Bounds from closed walks for the mass-imbalanced Hubbard model on the Kekulé honeycomb lattice at n = 1

Spin-½ electrons move on an infinite two-dimensional lattice with sites A, B, C, D, E and F in each cell. Each cell's bonds, with the far end's cell offset in brackets, are of two types:
  α (in hexagons): A–B, A–F, B–C, C–D, D–E, E–F, with t↑ = 1, t↓ = 0.6
  β (between hexagons): A–D(1,0), B–E(0,1), F–C(1,−1), with t↑ = 0.7, t↓ = 0.42
Each site has three bonds.

  H = Σ_bonds [−t↑ T↑_ij − t↓ T↓_ij] + Σ_sites U d_i,

with T↑_ij = c†_i↑ c_j↑ + h.c., T↓_ij = c†_i↓ c_j↓ + h.c., n_i = n_i↑ + n_i↓ and d_i = n_i↑ n_i↓. Here U = 10. There is n = 1 electron per site, with any magnetization, and e is the ground-state energy per site. What do closed walks prove about e and ⟨d⟩?

Bounds are rounded outwards (lower ones down, upper ones up). Gaps come from the printed bounds, as does the percentage after “at least”, which is rounded down.

The Langer–Mattis bound. The lattice is bipartite, with A, C and E on one side and B, D and F on the other, so averaging over particle–hole conjugation makes every ⟨n_iσ⟩ = ½. Then b_iσ = (2n_i,−σ − 1)c_iσ has {b, b†} = 1 and ⟨{c, b†}⟩ = 0, so c and b obey Pauli's principle as two orbitals would. Since d = (c†b + b†c)/4 + n_σ/2, H is quadratic in them apart from U/4 per site, and a level ε of the spin-up hopping matrix gives the block [[ε, 1.5625], [1.5625, 0]] for spin up and 0.6 times that for spin down, with U shared in the ratio of the hoppings. Filling the negative levels gives
  e ≥ 2.5 − avg √(0.64ε² + 6.25),
where avg is the mean over that matrix's spectrum. The Fermi sea of the mean hopping in a staggered magnetic field ±Δ has ⟨d_i⟩ = ¼ − m_i², m_i being its staggered shift of ⟨n_i↑⟩. With |U|m² ≥ 2Δm − Δ²/|U|,
  e ≤ 2.5 + Δ²/10 − avg √(0.64ε² + Δ²).

At wave vector k the levels solve ε⁶ − 7.47ε⁴ + (12.6603 − 3.78 cos k₁ − 3.78 cos k₂ − 3.78 cos(k₁ − k₂))ε² − 6.959649 + 3.2802 cos k₁ + 3.2802 cos k₂ − 0.98 cos(k₁ + k₂) + 3.2802 cos(k₁ − k₂) − 0.98 cos(2k₁ − k₂) − 0.98 cos(k₁ − 2k₂) = 0. Let w count the walks of j steps to each site, weighted by the product of their t. Then Σw², averaged over the start, is M_2j = avg ε^2j.
  From A (and likewise B, C, D, E and F), by j:
    1: 1 on B, F; 0.7 on D(1,0). Σw² = 2.49.
    2: 2.49 on A; 1 on C, E; 0.7 on E(0,1), C(1,−1), C(1,0), E(1,0). Σw² = 10.1601.
    3: 3.98 on B, F; 3.143 on D(1,0); 2 on D; 1.19 on F(0,1), B(1,−1); 0.7 on F(−1,1), B(0,−1), D(0,1), D(1,−1), B(1,0), F(1,0). Σw² = 51.331449.
    4: 10.1601 on A; 6.47 on C, E; 4.676 on E(0,1), C(1,−1), C(1,0), E(1,0); 1.4 on A(−1,0), A(1,0); 1.19 on A(−1,1), A(0,−1), A(0,1), A(1,−1); 0.7 on E(−1,1), C(0,−1), C(0,1), E(1,−1); 0.49 on E(1,1), C(2,−1). Σw² ≈ 286.43.
Carried on to j = 6, this gives M_2 = 2.49, M_4 = 10.1601, M_6 = 51.331449, M_8 ≈ 286.43, M_10 ≈ 1689.6 and M_12 ≈ 10332. Numbers marked ≈ are rounded from exact fractions, which the later steps use.

In x = ε², the square root has negative even derivatives and positive odd ones. So Gauss's quadrature overestimates its mean, and Radau's, with an extra node at x = 0, underestimates it.
  One Gauss node, at M_2: e ≥ 2.5 − √(0.64 × 2.49 + 6.25) ≥ −0.3007.
  One Radau node, at M_4/M_2 ≈ 4.0804 with weight M_2²/M_4 ≈ 0.61024, and Δ = 4.8: 2.5 + 2.304 − (0.38976) × 4.8 − (0.61024)√(0.64 × 4.0804 + 23.04) gives e ≤ −0.1575.
More nodes are zeros of the orthogonal polynomials P_(j+1) = εP_j − a_j P_(j−1), with a_j = 2.49, 132/83, 682991/273900, ≈1.2222, ≈2.5884, ≈1.3657. An equation with ≈ has rounded coefficients, and the nodes solve the exact one. Each sum is of weight × square root, and its bound is certified from unrounded values.
  Gauss, to M_6: x² − 6.5739x + 6.209 ≈ 0 at 1.14334 and 5.43060; 0.68589 × 2.64230 + 0.31411 × 3.11859 ≈ 2.79191, so e ≥ −0.2920.
  Radau, to M_8, Δ = 4.8: x² − 7.7961x + 11.196 ≈ 0 at 1.898315 and 5.897779; 0.173606 × 4.800000 + 0.596052 × 4.924929 + 0.230342 × 5.178279 ≈ 4.961598, so e ≤ −0.1575.
  Gauss, to M_10: x³ − 10.384x² + 28.212x − 16.071 ≈ 0 at 0.77348, 3.28397 and 6.32702; 0.50254 × 2.59712 + 0.34378 × 2.88994 + 0.15368 × 3.20925 ≈ 2.79186, so e ≥ −0.2919.
  Radau, to M_12, Δ = 4.8: x³ − 11.75x² + 38.859x − 31.362 ≈ 0 at 1.194887, 4.009966 and 6.545346; 0.084642 × 4.800000 + 0.524661 × 4.879009 + 0.273789 × 5.060275 + 0.116908 × 5.218143 ≈ 4.961598, so e ≤ −0.1575.
Walks of 16, 24 or 32 steps give −0.2919 ≤ e ≤ −0.1575, in <0.1 s. By Radau's rule the lower formula is at most −0.2918.

Anderson's bound instead spreads one cell of H − μN over equivalent terms of an operator h on the sites A00 B00 C00 D01 E01 F01, numbered from 1, and takes its lowest level over all particle numbers. Sites are named by position, so B10 is site B of cell (1,0). The best weights, at μ = 5.15, round to
  h = −3.6(T↓_12 + T↓_23 + T↓_45 + T↓_56)/4 − 1.26 T↓_25 − 6(T↑_12 + T↑_23 + T↑_45 + T↑_56)/4 − 2.1 T↑_25 + 5.5(d_1 + d_3 + d_4 + d_6)/4 + 54.5(d_2 + d_5)/2 − 3.35(n_1 + n_3 + n_4 + n_6)/4 − 27.55(n_2 + n_5)/2.
With 0, 1, 2, … electrons the lowest levels are about 0.00, −16.17, −28.42, −29.78, −30.96, −31.65, −32.366, −31.95, −31.56, −30.68, −29.62, −17.67, −1.80. The proved minimum gives e ≥ [−32.3665 + 5.15 × 6]/6 ≥ −0.2445.
Below, U varies, and the best bounds' gap is relative to |upper bound|.
U | Langer–Mattis | cluster | upper bound | gap
2.5 | −0.7136 | −0.7687 | −0.5579 | 28%
5 | −0.4930 | −0.4819 | −0.3067 | 57%
10 | −0.2919 | −0.2445 | −0.1575 | 55%
20 | −0.1555 | −0.1176 | −0.0794 | 48%
40 | −0.0792 | −0.0571 | −0.0397 | 44%
The cluster is better at U = 5, 10, 20 and 40. At large U the two formulas tend to −3.1872/|U| and −1.5936/|U|.

At U = 10, a matrix-product state of bond dimension 120 on independent strips improves the upper bound to −0.1935, so at least 26% of the gap between the two 32-step bounds lies on the upper side. Thus −0.2445 ≤ e ≤ −0.1935. The lower bound comes from the cluster, as worked above. Since e is concave in U with slope ⟨d⟩, the chord to U = 20 gives ⟨d⟩ ≥ (−0.1176 + 0.1935)/10 ≥ 0.007, and that to U = 5 gives ⟨d⟩ ≤ (−0.1935 + 0.4819)/5 ≤ 0.058. Uncertified, the lower formula's slope is 0.025, and the best trial state has 0.019.